The ground-state spin of Fe₇ as a ring of 7 with third-neighbour bonds

All 7 sites are Fe³⁺ (s = 5/2). H = Σ J Sᵢ·Sⱼ over 14 bonds (model values, cm⁻¹):
J = 60 on 1–4, 1–5, 2–5, 2–6, 3–6, 3–7, 4–7
J = 30 on 1–2, 1–7, 2–3, 3–4, 4–5, 5–6, 6–7
Without diagonalizing, which total spin from 1/2 to 35/2 has the least energy E(S)? M is the total Sᶻ.

Bounds are rounded outwards (lower ones down, upper ones up) unless marked “about”. Differences and the percentage come from the printed bounds.

Lieb–Mattis fails on the loop 1–2–5–1, with its 3 antiferromagnetic bonds. A best collinear state turns 2, 3, 4 down and frustrates 1–5, 1–7, 2–3, 3–4, 5–6, 6–7, for an energy −3937.5 + 2×1312.5 = −1312.5 and |M| = 5/2.

S(A) sums the spins on the sites A, and a ⊗ b → c gives the sizes of two spins and of their sum. In a coupled state Sᵢ acts as gᵢS(A) (projection theorem), with g = 1 at first. Joining A to B adds the energy K times the product S(A)·S(B), where K = Σ J gᵢgⱼ over the bonds between them:
  Align S(1,6) to 5: g = 1/2.
  Align S(2,4) to 5: g = 1/2.
  S₃ with S₇, 5/2 ⊗ 5/2 → 2: product (6 − 8.75 − 8.75)/2 = −5.75, K = 60, energy −345; g scales by 1/2 and 1/2.
  S(1,6) with S(2,4), 5 ⊗ 5 → 5: product (30 − 30 − 30)/2 = −15, K = 30×(1/2)×(1/2) + 2×60×(1/2)×(1/2) = 37.5, energy −562.5; g scales by 1/2 and 1/2.
  S(1,2,4,6) with S(3,7), 5 ⊗ 2 → 3: product (12 − 30 − 6)/2 = −12, K = 4×30×(1/4)×(1/2) + 2×60×(1/4)×(1/2) = 30, energy −360; g scales by (30 − 12)/12 = 3/2 and −1/2.
  S(1,2,3,4,6,7) with S₅, 3 ⊗ 5/2 → 1/2: product (0.75 − 12 − 8.75)/2 = −10, K = 2×60×(3/8) + 2×30×(3/8) = 67.5, energy −675.
So min E ≤ −345 − 562.5 − 360 − 675 = −1942.5, with S = 1/2. A matrix-product state certifies E(1/2) ≤ −2140.8. Any sector with a lower bound above that is out.

Split H − 225M into solvable pieces, whose minima add up to a lower bound. M′ is a piece's own M:
  15 S(1,2,5)² − 75M′ is least at spin 3/2: 15×3.75 − 75×(3/2) = −56.25; likewise S(1,4,5)², S(1,4,7)², S(2,3,6)², S(2,5,6)², S(3,4,7)² and S(3,6,7)²
Bonds in several pieces get their full J: 2×30 = 60 on 1–4 (and bonds equivalent by symmetry). The pieces' fields total 3×75 = 225 on every site. Subtract the squares' s(s+1) terms, 2756.25. The sum is −7×56.25 − 2756.25 = −3150, so at M = S, E(S) ≥ −3150 + 225S. That reaches −2140.8 at S ≈ 4.49, and excludes S ≥ 9/2.

A moment bound minimizes ⟨H⟩ requiring only ⟨O†O⟩ ≥ 0 for spin polynomials O of a given degree (at degree 3, scalars and vectors on connected sites), and that S² acts as S(S+1) in the moments used. Optimality adds two facts about a sector's lowest state: ⟨[H, Sᵢ·Sⱼ×Sₖ]⟩ = 0, and ⟨[O, [H, O]]⟩ ≥ 0 for O = Σ c Sᵢ·Sⱼ. Certified bounds on E(S) (costs are for S = 1/2), with a dash where one wasn't run:
S | multiplets | degree 1 (3 moments, <0.1 s) ≥ | degree 2 (27, <0.1 s) ≥ | + optimality (27, <0.1 s) ≥ | + degree 3 (154, 0.2 s) ≥ | trial ≤
1/2 | 1050 | −2459.4 | −2179.3 | −2178.0 | −2152.0 | −2140.8
3/2 | 1974 | −2403.5 | −2124.5 | −2123.2 | −2097.6 | −2085.6
5/2 | 2666 | −2310.4 | −2032.9 | – | – | –
7/2 | 3060 | −2180.0 | −1904.4 | – | – | –
9/2 | 3150 | −2012.4 | −1738.7 | – | – | –
The spins not listed are already excluded.

Degree 1 removes none; degree 2 removes S = 3/2, 5/2 and 7/2. E(1/2) is enclosed to 11.2 cm⁻¹ (0.52% of 2140.8). So the ground state has S = 1/2, and not the collinear 5/2. The lowest level of another spin lies between −2097.6 + 2140.8 = 43.2 and −2085.6 + 2152 = 66.4 cm⁻¹ higher. In H − hM, no higher spin crosses before h = 43.2 cm⁻¹, about 46 T at g = 2 (0.9337 cm⁻¹ per tesla).

Uncertified, symmetrized ⟨Sᵢ·Sⱼ⟩ at S = 1/2 in the last relaxation (trial state in brackets), for one bond of each symmetry class: −3.19 (−4.76) on 1–2, −3.53 (−2.72) on 1–4.